Certified correlations of the spin-(1, ½) Heisenberg comb

Each cell n ∈ ℤ has spins aₙ and bₙ of lengths 1 and ½ (ħ = 1), and

H = Σₙ [aₙ·aₙ₊₁ + aₙ·bₙ].

Bound the mean of O = bₙ·bₙ₊₁, averaged over n, in every ground state, and then other correlations.

Bounds are rounded outwards (lower ones down, upper ones up). Widths come from the printed bounds.

The spectrum of O runs from −0.75 to 0.25. A matrix-product state of bond dimension χ = 48 has energy at most U = −2.0224 per cell. A ground state of H is a trial state for H + tΣₙO, so if that operator's energy is at least L(t), then t⟨O⟩ ≥ L(t) − U.

For t = 2, that operator is the sum of the translates of

K = 0.52 a₂·a₃ + 0.48 a₃·a₄ + 0.6 a₂·b₂ + 0.4 a₃·b₃ + 0.94 b₁·b₂ + 1.06 b₂·b₃.

The lowest sectors of K begin at −2.549 for total spin ½, −2.874 for 3/2 and −1.782 for 5/2. So ⟨O⟩ ≥ (−2.874 + 2.0224)/2 ≥ −0.426.

For t = −1, take

K = 0.55 a₁·a₂ + 0.45 a₂·a₃ + 0.25 a₁·b₁ + 0.75 a₂·b₂ − b₁·b₂.

The lowest sectors of K begin at −1.586 for total spin 0, −2.0671 for 1 and −2.042 for 2. So ⟨O⟩ ≤ (−2.068 + 2.0224)/(−1) ≤ 0.046.

Averaged over translations, any state's density matrix on the consecutive sites b₁, a₂, b₂, a₃, b₃, a₄, b₄, a₅, b₅ (written b₁…b₅) has equal marginals on its first and last seven spins. Minimizing the energy over all such matrices, at round values of t picked with hindsight from the optimization below, gives:

t | L(t) | ⟨O⟩
−1 | −1.918 | ≤ −0.104
−0.5 | −1.960 | ≤ −0.124
−0.2 | −2.0244 | ≤ 0.010
0.5 | −2.227 | ≥ −0.410
1 | −2.399 | ≥ −0.377
2 | −2.779 | ≥ −0.379

With t optimized for each side, and shown rounded, the interval closes as follows. Each row rests on separate certificates, which are not printed. Widths are fractions of the operator's spectral range.

best cluster tried of each length, by L(0) | L(0) | best t (lower, upper) | ⟨O⟩ | width | time
a₁…b₂ | −2.50001 | 43, −13.5 | −0.75 to 0.25 | 100% | 0.05 s
a₁…a₃ | −2.141 | 0.90, −0.751 | −0.519 to 0.011 | 53% | 0.08 s
b₁…a₄ | −2.114 | 1.76, −0.76 | −0.410 to −0.096 | 31% | 0.09 s
b₁…b₄ | −2.102 | 1.56, −0.73 | −0.401 to −0.100 | 30% | 0.1 s
a₁…b₄ | −2.102 | 1.56, −0.82 | −0.401 to −0.116 | 29% | 0.4 s
b₁…b₅ | −2.076 | 1.3, −0.67 | −0.374 to −0.136 | 24% | 3 s

Without any U, b₁…b₅ allows −0.468 to 0.25; with U = −1.49999 (χ = 1), −0.468 to 0.25; with U = −1.927 (χ = 2), −0.421 to −0.014; with U = −1.991 (χ = 4), −0.394 to −0.092.

The same method bounds other means. The last two columns, from the density matrix that gives L(0) and from the trial state, are uncertified.

operator | spectral range | proved on b₁…b₅ | width | at L(0) | trial state
aₙ·aₙ₊₁ | 3 | −1.355 to −1.061 | 9.8% | −1.226 | −1.184
aₙ·bₙ | 1.5 | −0.962 to −0.667 | 20% | −0.850 | −0.838
bₙ·aₙ₊₁ | 1.5 | 0.351 to 0.493 | 9.5% | 0.449 | 0.434
bₙ·bₙ₊₁ | 1 | −0.374 to −0.136 | 24% | −0.272 | −0.244
bₙ·aₙ₊₂ | 1.5 | −0.580 to −0.206 | 25% | −0.414 | −0.352
aₙ·aₙ₊₂ | 3 | 0.555 to 0.975 | 14% | 0.830 | 0.691
bₙ·bₙ₊₂ | 1 | 0.064 to 0.241 | 18% | 0.182 | 0.165
bₙ·aₙ₊₃ | 1.5 | 0.141 to 0.488 | 23% | 0.398 | 0.272
aₙ·aₙ₊₃ | 3 | −1.275 to −0.348 | 31% | −0.976 | −0.543

These averages over n have consequences. The spins aₙ and aₙ₊₁ are entangled for at least some n, as −1.061 < −1, the limit for separable states. The spins aₙ and bₙ are entangled for at least some n, as −0.667 < −0.5.